Forces and potentials from energy bounds for ¹A₁, ³B₂ and ¹B₂ in Li₃⁷⁺ (isosceles triangle with apex angle 90°, R = 0.5 bohr)

Two electrons move in the continuum around fixed nuclei: Li(1) and Li(3) are each a distance R from Li(2), at an angle of 90°, where R = 0.5. In atomic units Ĥ = h₁ + h₂ + 1/r₁₂, with h = −∇²/2 − 3/r_Li(1) − 3/r_Li(2) − 3/r_Li(3). Energies omit the nuclear repulsion, 2·9/0.5 + 9/0.7071 ≈ 48.728. The point group is C2v, with Li(1) at (0, 0.35, −0.12), Li(2) at (0, 0, 0.24) and Li(3) at (0, −0.35, −0.12). In each of the sectors ¹A₁ (totally symmetric), ³B₂ (transforming like y) and ¹B₂, the levels are E₀ ≤ E₁ ≤ …, with each multiplet counted once. What does an enclosure of E₀ prove about the exact state?

Bounds are rounded outwards (lower ones and ρ down, upper ones up), and the factor 2λ + 2c − s is rounded up. Relative widths come from the printed numbers.

Certified lower bounds on the levels of h include −17.215 (1a₁), −11.042 (1b₂), −9.290 (2a₁), −6.379 (3a₁), −4.767 (2b₂) and −4.475 (3b₂). Their sums bound the levels of Ĥ, as the repulsion is positive. Bazley's projection, 1/r₁₂ ≥ (Q r₁₂ Q)⁻¹ with Q spanned by the pairs of 39 orbitals, restores part of it:

sector | some low configurations without repulsion | Bazley's E₀ ≥ | Bazley's E₁ ≥
¹A₁ | (1a₁)² −34.430, 1a₁ 2a₁ −26.505, 1a₁ 3a₁ −23.594 | −32.303 | −24.689
³B₂ | 1a₁ 1b₂ −28.257, 1a₁ 2b₂ −21.982, 1a₁ 3b₂ −21.690 | −26.872 | −21.091
¹B₂ | 1a₁ 1b₂ −28.257, 1a₁ 2b₂ −21.982, 1a₁ 3b₂ −21.690 | −26.244 | −21.062

A normalized ψ of K correlated Gaussians has λ = ⟨Ĥ⟩ and r = (Ĥ − λ)ψ. Even with half its kinetic energy, h is certified to stay above −23. So with T the electrons' kinetic energy and any s > 0, Ĥ + c ≥ (T + s)/2 for c = 46 + s/2. Given ρ ≤ E₁ and μ ≥ ⟨r|(Ĥ + c)⁻¹|r⟩, the weighted Temple inequality bounds λ − E₀ by ε = μ(ρ + c)/(ρ − λ). Where Bazley's bound on E₀ is closer, ε is the distance to that. The part χ of ψ orthogonal to the exact state lies above ρ and has ⟨χ|Ĥ − E₀|χ⟩ ≤ ε, so ‖χ‖² ≤ b = ε/(ρ − λ) and ⟨χ|T|χ⟩ ≤ τ = 2ε + (2λ + 2c − s)b. By hydrogen's inequality ⟨χ|1/r|χ⟩ ≤ ‖χ‖‖∇χ‖, its 1/r₁₂ is at most √(bτ), and its Σ1/r over both electrons twice that. For an operator A ≥ 0, √⟨A⟩ obeys the triangle inequality, so the exact mean lies between the two values (√⟨ψ|A|ψ⟩ ± √⟨χ|A|χ⟩)², once the larger is divided by 1 − b. Each step is rounded outwards, with μ covering the rounding of λ, and each ± has one more unit in its last digit for the rounding of the root before it.

¹A₁ has ρ = −24.689, s = 10 and c = 51. Some smaller bases give:

K | λ | μ | ε | b | τ | √(T in ψ) ± √τ | exact T
32 | −32.1623 | 0.00374 | 0.0132 | 0.00177 | 0.0754 | 3.675 ± 0.276 | [11.5, 15.7]
64 | −32.16363 | 0.000407 | 0.00144 | 0.000193 | 0.00823 | 3.6752 ± 0.0909 | [12.8, 14.2]
128 | −32.163771 | 4.00×10⁻⁵ | 0.000141 | 1.89×10⁻⁵ | 0.000806 | 3.6752 ± 0.0285 | [13.29, 13.72]

At K = 256 (66 s), λ = −32.1637842 and μ = 5.05×10⁻⁶. Rounding up, ε = 0.0000178, b = 0.0000178/7.4747842 = 2.39×10⁻⁶, τ = 2·0.0000178 + 27.68·2.39×10⁻⁶ = 0.000102 and √(bτ) = 1.57×10⁻⁵.

A | mean in ψ | its root ± √(bound in χ) | exact mean | relative width
T | 13.50720 | 3.6752 ± 0.0102 | [13.43, 13.59] | 1.2%
1/r₁₂ | 2.161088 | 1.47006 ± 0.00398 | [2.149, 2.173] | 1.1%
Σ1/r_Li(1) | 4.910539 | 2.21597 ± 0.00562 | [4.885, 4.936] | 1.0%
Σ1/r_Li(2) | 6.122945 | 2.47446 ± 0.00562 | [6.095, 6.151] | 0.91%

³B₂ has ρ = −21.091, s = 10 and c = 51. Some smaller bases give:

K | λ | μ | ε | b | τ | √(T in ψ) ± √τ | exact T
32 | −26.8294 | 0.00405 | 0.0212 | 0.00370 | 0.185 | 4.011 ± 0.432 | [12.8, 19.9]
64 | −26.83093 | 0.000427 | 0.00223 | 0.000389 | 0.0194 | 4.011 ± 0.141 | [14.9, 17.3]
128 | −26.831076 | 5.40×10⁻⁵ | 0.000282 | 4.92×10⁻⁵ | 0.00246 | 4.0110 ± 0.0497 | [15.69, 16.50]

At K = 256 (64 s), λ = −26.8310939 and μ = 8.46×10⁻⁶. Rounding up, ε = 0.0000441, b = 0.0000441/5.7400939 = 7.69×10⁻⁶, τ = 2·0.0000441 + 38.34·7.69×10⁻⁶ = 0.000384 and √(bτ) = 5.44×10⁻⁵.

A | mean in ψ | its root ± √(bound in χ) | exact mean | relative width
T | 16.08834 | 4.0110 ± 0.0197 | [15.93, 16.25] | 2.0%
1/r₁₂ | 1.382807 | 1.17593 ± 0.00739 | [1.365, 1.401] | 2.6%
Σ1/r_Li(1) | 4.95639 | 2.2263 ± 0.0106 | [4.909, 5.004] | 1.9%
Σ1/r_Li(2) | 4.85462 | 2.2033 ± 0.0106 | [4.807, 4.902] | 2.0%

¹B₂ has ρ = −21.062, s = 10 and c = 51. Some smaller bases give:

K | λ | μ | ε | b | τ | √(T in ψ) ± √τ | exact T
32 | −26.0772 | 0.00561 | 0.0335 | 0.00668 | 0.334 | 3.930 ± 0.579 | [11.2, 20.5]
64 | −26.07939 | 0.000705 | 0.00421 | 0.000840 | 0.0419 | 3.930 ± 0.206 | [13.8, 17.2]
128 | −26.079618 | 8.50×10⁻⁵ | 0.000508 | 0.000102 | 0.00509 | 3.9303 ± 0.0715 | [14.8, 16.1]

At K = 256 (70 s), λ = −26.0796455 and μ = 1.20×10⁻⁵. Rounding up, ε = 0.0000716, b = 0.0000716/5.0176455 = 1.43×10⁻⁵, τ = 2·0.0000716 + 39.85·1.43×10⁻⁵ = 0.000714 and √(bτ) = 0.000102.

A | mean in ψ | its root ± √(bound in χ) | exact mean | relative width
T | 15.44724 | 3.9303 ± 0.0269 | [15.23, 15.66] | 2.8%
1/r₁₂ | 2.04275 | 1.4292 ± 0.0102 | [2.013, 2.072] | 2.9%
Σ1/r_Li(1) | 4.79694 | 2.1902 ± 0.0144 | [4.73, 4.87] | 2.9%
Σ1/r_Li(2) | 4.92933 | 2.2202 ± 0.0144 | [4.86, 5.00] | 2.8%

The total energy E is E₀ ∈ [λ − ε, λ] plus the centres' own [48.7279, 48.7280]. The virial theorem gives the force on a uniform stretch, −R dE/dR = E + ⟨T⟩:

state | E | E + ⟨T⟩ | dE/dR | the frame tends to
¹A₁ | [16.5640, 16.5643] | [29.9940, 30.1543] | [−60.31, −59.98] | expand
³B₂ | [21.8967, 21.8970] | [37.8267, 38.1470] | [−76.30, −75.65] | expand
¹B₂ | [22.6481, 22.6484] | [37.8781, 38.3084] | [−76.62, −75.75] | expand

The exact means are ordered (with overlapping ones in braces) as follows.
T: ¹A₁ < ¹B₂ < ³B₂
1/r₁₂: ³B₂ < ¹B₂ < ¹A₁
Σ1/r_Li(1): ¹B₂ < {¹A₁, ³B₂}
Σ1/r_Li(2): {³B₂, ¹B₂} < ¹A₁